The first gap of the optical superlattice 5 cos 2x − 8 cos 4x + 5 cos 6x + 6 cos 8x

An atom on the infinite line has H = −d²/dx² + V with V = 5 cos 2x − 8 cos 4x + 5 cos 6x + 6 cos 8x, of period π, in recoil units. Bound the gap between bands 1 and 2.

Bounds are rounded outwards (lower ones down, upper ones up). Percentages, and bounds on the gap for this V, come from the printed numbers.

V is even, so by Floquet theory gap n lies between the levels aₙ and bₙ that grow out of cos nx and sin nx. Here they are a₁ and b₁, of antiperiod π. Subdividing the period proves V ≥ v = −12.4, against −24 from the amplitudes alone.

a₁ is the lowest level among cos x, cos 3x, cos 5x, …, where
V cos x = 2.5 cos x − 1.5 cos 3x − 1.5 cos 5x + 5.5 cos 7x + 3 cos 9x
V cos 3x = −1.5 cos x + 2.5 cos 3x + 5.5 cos 5x − 4 cos 7x + 2.5 cos 9x + 3 cos 11x
V cos 5x = −1.5 cos x + 5.5 cos 3x + 2.5 cos 7x − 4 cos 9x + 2.5 cos 11x + 3 cos 13x
Twice the mean of f(H − E)g, for f and g up to cos 5x, is the matrix

  [3.5 − E, −1.5, −1.5]
  [−1.5, 11.5 − E, 5.5]
  [−1.5, 5.5, 25 − E]

At E = 3.22 its pivots in Gaussian elimination (exact in sign) are 0.280, 0.244 and −12.6. As one is negative, min–max gives a₁ < 3.22. On the omitted waves H − E ≥ q² + v − E, where q ≥ 7 is the wave number. So the Schur complement is at least the matrix minus Σ uuᵀ/(q² + v − E), with u each wave's column of couplings. For the lower bound take E = 2.31:

omitted | u | denominator
cos 7x | (5.5, −4, 2.5) | 49 − 12.4 − 2.31 = 34.29
cos 9x | (3, 2.5, −4) | 81 − 12.4 − 2.31 = 66.29
cos 11x | (0, 3, 2.5) | 121 − 12.4 − 2.31 = 106.29
cos 13x | (0, 0, 3) | 169 − 12.4 − 2.31 = 154.29

The entries that change are
(1, 1): 1.19 − 30.25/34.29 − 9/66.29 ≈ 0.17205
(1, 2): −1.5 + 22/34.29 − 7.5/66.29 ≈ −0.97155
(1, 3): −1.5 − 13.75/34.29 + 12/66.29 ≈ −1.71997
(2, 2): 9.19 − 16/34.29 − 6.25/66.29 − 9/106.29 ≈ 8.54443
(2, 3): 5.5 + 10/34.29 + 10/66.29 − 7.5/106.29 ≈ 5.87192
(3, 3): 22.69 − 6.25/34.29 − 16/66.29 − 6.25/106.29 − 9/154.29 ≈ 22.14923

The pivots become 0.172, 3.06 and 0.132. As none is negative, a₁ ≥ 2.31.

b₁ is the lowest level among sin x, sin 3x, sin 5x, …, where
V sin x = −2.5 sin x + 6.5 sin 3x − 6.5 sin 5x − 0.5 sin 7x + 3 sin 9x
V sin 3x = 6.5 sin x − 2.5 sin 3x − 0.5 sin 5x − 4 sin 7x + 2.5 sin 9x + 3 sin 11x
V sin 5x = −6.5 sin x − 0.5 sin 3x + 2.5 sin 7x − 4 sin 9x + 2.5 sin 11x + 3 sin 13x
Up to sin 5x the matrix is

  [−1.5 − E, 6.5, −6.5]
  [6.5, 6.5 − E, −0.5]
  [−6.5, −0.5, 25 − E]

At E = −6.1 its pivots are 4.60, 3.42 and −0.170. As one is negative, b₁ < −6.1. For the lower bound take E = −6.2:

omitted | u | denominator
sin 7x | (−0.5, −4, 2.5) | 49 − 12.4 + 6.2 = 42.8
sin 9x | (3, 2.5, −4) | 81 − 12.4 + 6.2 = 74.8
sin 11x | (0, 3, 2.5) | 121 − 12.4 + 6.2 = 114.8
sin 13x | (0, 0, 3) | 169 − 12.4 + 6.2 = 162.8

The entries that change are
(1, 1): 4.7 − 0.25/42.8 − 9/74.8 ≈ 4.573838
(1, 2): 6.5 − 2/42.8 − 7.5/74.8 ≈ 6.353004
(1, 3): −6.5 + 1.25/42.8 + 12/74.8 ≈ −6.310367
(2, 2): 12.7 − 16/42.8 − 6.25/74.8 − 9/114.8 ≈ 12.164215
(2, 3): −0.5 + 10/42.8 + 10/74.8 − 7.5/114.8 ≈ −0.197996
(3, 3): 31.2 − 6.25/42.8 − 16/74.8 − 6.25/114.8 − 9/162.8 ≈ 30.730343

The pivots become 4.57, 3.34 and 0.0497. As none is negative, b₁ ≥ −6.2.

So 8.41 ≤ a₁ − b₁ ≤ 9.42. With other numbers of waves in each sector:

waves | b₁ | a₁ | uncertainty/gap | time
1 | [−10.0, −1.4] | [−3.8, 3.6] | 183% | 3 ms
2 | [−6.9, −5.1] | [2.26, 3.23] | 32% | 2 ms
3 | [−6.199, −6.105] | [2.31, 3.22] | 11% | 2 ms
4 | [−6.178, −6.163] | [2.53, 2.66] | 1.7% | 2 ms
5 | [−6.1768, −6.1696] | [2.5581, 2.5646] | 0.16% | 2 ms
6 | [−6.1764, −6.1747] | [2.55880, 2.55959] | 0.029% | 2 ms
7 | [−6.17626, −6.17615] | [2.55880, 2.55959] | 0.010% | 2 ms
8 | [−6.17625091, −6.17625048] | [2.558850, 2.558903] | 0.00061% | 2 ms

The gap therefore lies in [8.73510048, 8.73515391]. Against a₁ ≈ 2.559, the upper bound from three waves, 3.215, is 0.656 too high and the lower one, 2.310, is 0.249 too low. Using the smallest denominator throughout would leave it 0.375 too low. Aronszajn's projection of V − v on the same waves leaves it 0.166 too low.

A band's Wannier function is centred on x = 0 if its two edges have the same parity, and on π/2 otherwise (Kohn, Zak). Certified with up to 24 waves, and rounded outwards:

band | bottom | top | centre
1 | a₀ ≥ −6.1850 | b₁ ≤ −6.1762 | π/2
2 | a₁ ≥ 2.5588 | a₂ ≤ 3.0432 | 0
3 | b₂ ≥ 6.0666 | a₃ ≤ 8.7982 | π/2

Changing one amplitude:

amplitude of cos 8x | a₁ − b₁
−6 | [11.5, 11.6]
0 | [10.1, 10.2]
3 | [9.44, 9.45]
6 | [8.73, 8.74]
12 | [7.36, 7.37]
18 | [6.14, 6.15]